Quenched free energy of a disordered Blume–Capel chain

An infinite chain has spins σ = 0, ±1. A step adds a spin, with weight x^(1 + σσ′) for its bond, times u if it is ±1 or v if it is 0. Steps are independently of type A with u = 4 or B with u = 6, equally likely, and x = 2 and v = 2 throughout. Bound γ = lim ⟨ln Z⟩/N = −βf per step.

Bounds are rounded outwards (lower ones down, upper ones up), as are the least and greatest ratios below. Gaps come from the printed numbers.

The state is the last spin, ±1 or 0. From the old state (row) to the new (column), the transfer matrices are A = [20 4; 16 4] and B = [30 4; 24 4].

By Jensen, averaging Z itself bounds γ from above: (1/2)A + (1/2)B = [25 4; 20 4] has the characteristic polynomial λ² − 29λ + 20 and top eigenvalue (29 + √761)/2 ≈ 28.2931, so γ ≤ 3.3427. Multiplying each type's matrix by some c > 0 only adds ⟨ln c⟩ to γ, but can improve this annealed bound (Morita). Annealing shifts the types' frequencies to 0.412 and 0.588, and c = (7, 5) counters that. It gives [145 24; 116 24], with eigenvalue (169 + √25777)/2 ≈ 164.7761, and subtracting (1/2) ln 7 + (1/2) ln 5 leaves γ ≤ 3.3270. Such weights on runs of 2, 3 and 4 steps give 3.3268664, 3.3268664 and 3.3268664. From below, ln Z is convex in the entries' logarithms, so each entry may be replaced by its geometric mean: [24.4949 4; 19.5959 4] has eigenvalue 27.7897, and γ ≥ 3.3246.

End the product of matrices with the column e = (4, 3), which doesn't change γ. A step M after the k steps W multiplies Z by a weighted mean of the ratios of WMe's components to We's, whatever came earlier. So the mean logarithms of the least and greatest ratio bound γ.
k = 0: Ae = (92, 76): 23 to 76/3; Be = (132, 108): 33 to 36. So (1/2) ln 23 + (1/2) ln 33 ≤ γ ≤ (1/2) ln(76/3) + (1/2) ln 36, or 3.316 ≤ γ ≤ 3.408.
k = 1: AAe = (2144, 1776): 536/23 to 444/19; ABe = (3072, 2544): 768/23 to 636/19; BAe = (3064, 2512): 766/33 to 628/27; BBe = (4392, 3600): 366/11 to 100/3. So (1/4) ln(536/23) + (1/4) ln(768/23) + (1/4) ln(766/33) + (1/4) ln(366/11) ≤ γ ≤ (1/4) ln(444/19) + (1/4) ln(636/19) + (1/4) ln(628/27) + (1/4) ln(100/3), or 3.3265 ≤ γ ≤ 3.3289.
k = 2: AAAe = (49984, 41408): 1562/67 to 23.316; AABe = (71616, 59328): 2238/67 to 1236/37; ABAe = (71328, 59072): 743/32 to 23.221; ABBe = (102240, 84672): 1065/32 to 1764/53; BAAe = (71424, 58560): 23.310 to 23.313; BABe = (102336, 83904): 33.399 to 33.402; BBAe = (101968, 83584): 23.216 to 23.218; BBBe = (146160, 119808): 2030/61 to 832/25. The unrounded ratios give 3.326859 ≤ γ ≤ 3.326918.
k = 3: AAAAe = (1165312, 965376): 23.313 to 23.314; AAABe = (1669632, 1383168): 33.403 to 33.404; AABAe = (1662848, 1377536): 23.218 to 23.219; AABBe = (2383488, 1974528): 33.281 to 33.282; ABAAe = (1662720, 1377024): 23.310 to 23.311; ABABe = (2382336, 1972992): 33.399 to 33.400; ABBAe = (2373696, 1965824): 23.216 to 23.217; ABBBe = (3402432, 2817792): 33.278 to 33.279; BAAAe = (1665152, 1365248): 23.313 to 23.314; BAABe = (2385792, 1956096): 2071/62 to 33.404; BABAe = (2376128, 1948160): 23.218 to 23.219; BABBe = (3405888, 2792448): 33.281 to 33.282; BBAAe = (2376960, 1948416): 23.310 to 23.311; BBABe = (3405696, 2791680): 33.399 to 33.400; BBBAe = (3393376, 2781568): 23.216 to 23.217; BBBBe = (4864032, 3987072): 33.278 to 33.279. The unrounded ratios give 3.3268661 ≤ γ ≤ 3.3268677.

Gaps are relative to the plain annealed bound's excess over the last row's midpoint, 0.0158.
k | sequences | γ ≥ | γ ≤ | gap | time
3 | 16 | 3.3268661 | 3.3268677 | 0.010% | <0.01 s
4 | 32 | 3.326866361 | 3.326866399 | 0.00024% | <0.01 s
5 | 64 | 3.326866365 | 3.326866367 | 1.3×10⁻⁵% | <0.01 s

The periodic chain AB = [696 96; 576 80] grows at 3.3268 per step, below γ. Long pure stretches, with eigenvalues 12 + 8√2 and 17 + √265, give 3.3270, above γ.